A one-dimensional cluster A₂BC with contact forces

The real line holds two bosons A of mass 1, one particle B of mass 9 and one particle C of mass 1. H = Σpᵢ²/2mᵢ + Σgᵢⱼδ(xᵢ − xⱼ) over six pairs (ħ = 1), where g(AA) = 1, g(AB) = 0, g(AC) = −2 and g(BC) = −2. Is A₂BC stable, and where is the bottom E of its spectrum?

Decimal bounds, including those on the margin of stability, are rounded outwards (lower ones down, upper ones up). Percentages come from the printed bounds.

A pair of reduced mass μ has the cusp exp(−κ|x|), with κ = −μg: κ(AA) = −1 × 1/2 = −1/2, κ(AB) = 0 × 9/10 = 0, κ(AC) = 2 × 1/2 = 1 and κ(BC) = 2 × 9/10 = 9/5. So AC is bound at −½ × 1 × 2 = −1 and BC is bound at −½ × 9/5 × 2 = −9/5.

Hall–Post: the internal kinetic energy is the sum of the pairs' relative ones with weights (mᵢ + mⱼ)/12, and each weight divides that pair's energy. Dropping the AA repulsion leaves E ≥ −2 × 1/(1/6) − (9/5)/(5/6) = −354/25 = −14.1600.

Barta: E is at least the least Hψ/ψ of any positive ψ. The product ψ of the six cusps cancels every δ, and decays in each gap at the rate a = Σκ of the pairs spanning it. With vᵢ = −∂ᵢ ln ψ/mᵢ, the six orderings up to reflection have
ordering | a | v | Hψ/ψ = −Σ½mv² | probability
AABC | 1/2, 2, 19/5 | −1/2, −3/2, −1/5, 19/5 | −1/8 − 9/8 − 9/50 − 361/50 = −173/20 | 3/38
AACB | 1/2, 2, 9/5 | −1/2, −3/2, 1/5, 1/5 | −1/8 − 9/8 − 1/50 − 9/50 = −29/20 | 1/6
ABAC | 1/2, 23/10, 19/5 | −1/2, −1/5, −3/2, 19/5 | −1/8 − 9/50 − 9/8 − 361/50 = −173/20 | 30/437
ABCA | 1/2, 23/10, 1/2 | −1/2, −1/5, 9/5, 1/2 | −1/8 − 9/50 − 81/50 − 1/8 = −41/20 | 12/23
ACAB | 1/2, 23/10, 9/5 | −1/2, −9/5, 1/2, 1/5 | −1/8 − 81/50 − 1/8 − 9/50 = −41/20 | 10/69
BAAC | 9/5, 23/10, 19/5 | −1/5, −1/2, −3/2, 19/5 | −9/50 − 1/8 − 9/8 − 361/50 = −173/20 | 25/1311
The least value, in AABC, ABAC and BAAC, proves E ≥ −173/20 = −8.6500. The probabilities go as 1/Πa, and averaging gives E ≤ −61/20 = −3.0500.

The v need not be a gradient. Squaring ∂ᵢ + mᵢvᵢ proves E ≥ −max Σ½mv² whenever the separation speeds of two neighbours, before and after their exchange, add up to at least −2g: −2 for AA, 0 for AB, 4 for AC and 4 for BC. The optimum rounds to this, with v reversed and negated in mirror images.
ordering | v | Σ½mv²
AABC | −0.24, −1.24, −0.12, 2.57 | 4.16485
AACB | −1.12, −2.12, −0.85, 0.46 | 4.18785
ABAC | −0.33, −0.11, −1.23, 2.57 | 4.1678
ABCA | −1, −0.29, 1.71, 1.91 | 4.16455
ACAB | −1.88, −1.73, 1, 0.29 | 4.1421
BAAC | −0.1, −0.32, −1.32, 2.53 | 4.16785
In ABCA, for instance, AB has 0.71 − 0.71 = 0 with BACA, BC has 2 + 2 = 4 with ACBA and CA has 0.2 + 3.8 = 4 with ABAC. Hence E ≥ −4.18785.

For an upper bound, let the rate in a gap depend freely on the two groups that it separates: a = 1.1 for A–ABC, 2.7 for B–A₂C, 3.1 for C–A₂B, 2.4 for A₂–BC and 2.8 for AB–AC.
ordering | probability | v | Σ½mv² | contacts Σga
AABC | 0.1481 | −1.1, −1.3, −7/90, 3.1 | 6.282 | 1.1 − 6.2 = −5.1
AACB | 0.1700 | −1.1, −1.3, −0.3, 0.3 | 1.900 | 1.1 − 4.8 − 5.4 = −9.1
ABAC | 0.1269 | −1.1, −17/90, −0.3, 3.1 | 5.616 | −6.2
ABCA | 0.3576 | −1.1, −17/90, 1.7, 1.1 | 2.816 | −5.6 − 2.2 = −7.8
ACAB | 0.1457 | −1.1, −1.7, 0.1, 0.3 | 2.460 | −2.2 − 5.6 = −7.8
BAAC | 0.0517 | −0.3, −0.1, −0.3, 3.1 | 5.260 | 2.8 − 6.2 = −3.4
The unrounded entries give E ≤ −3.5876, and sums of 3, 8 and 24 such functions, with identical particles told apart and then symmetrized, give −3.6387, −3.7163 and −3.7501 (0.99 s).

Against E ≤ −3.7501, relative gaps are 278% for Hall–Post, 131% for Barta and 11% for the unrounded v, whose bound is −4.1660 (10 ms). Dropping the AA repulsion lowers that to −4.607. Uncertified, the optimum's multipliers (and the trial state) give probability 0.285 (0.344) to ABCA, 0.193 (0.170) to AABC and 0.121 (0.156) to AACB, the trial state's three likeliest orderings, while ⟨δ⟩ is 0.28 (0.44) for AA, 0.64 (0.83) for AB, 1.14 (1.01) for AC and 2.02 (1.95) for BC.

The same bound on the fragments gives thresholds of at least −3.1881 for A + ABC, at least −1.8019 for B + A₂C, −9/5 for A₂ + BC, −1 for AB + AC and 0 for C + A₂B. So A₂BC is stable, by at least 0.5620, or about 15% of |E|.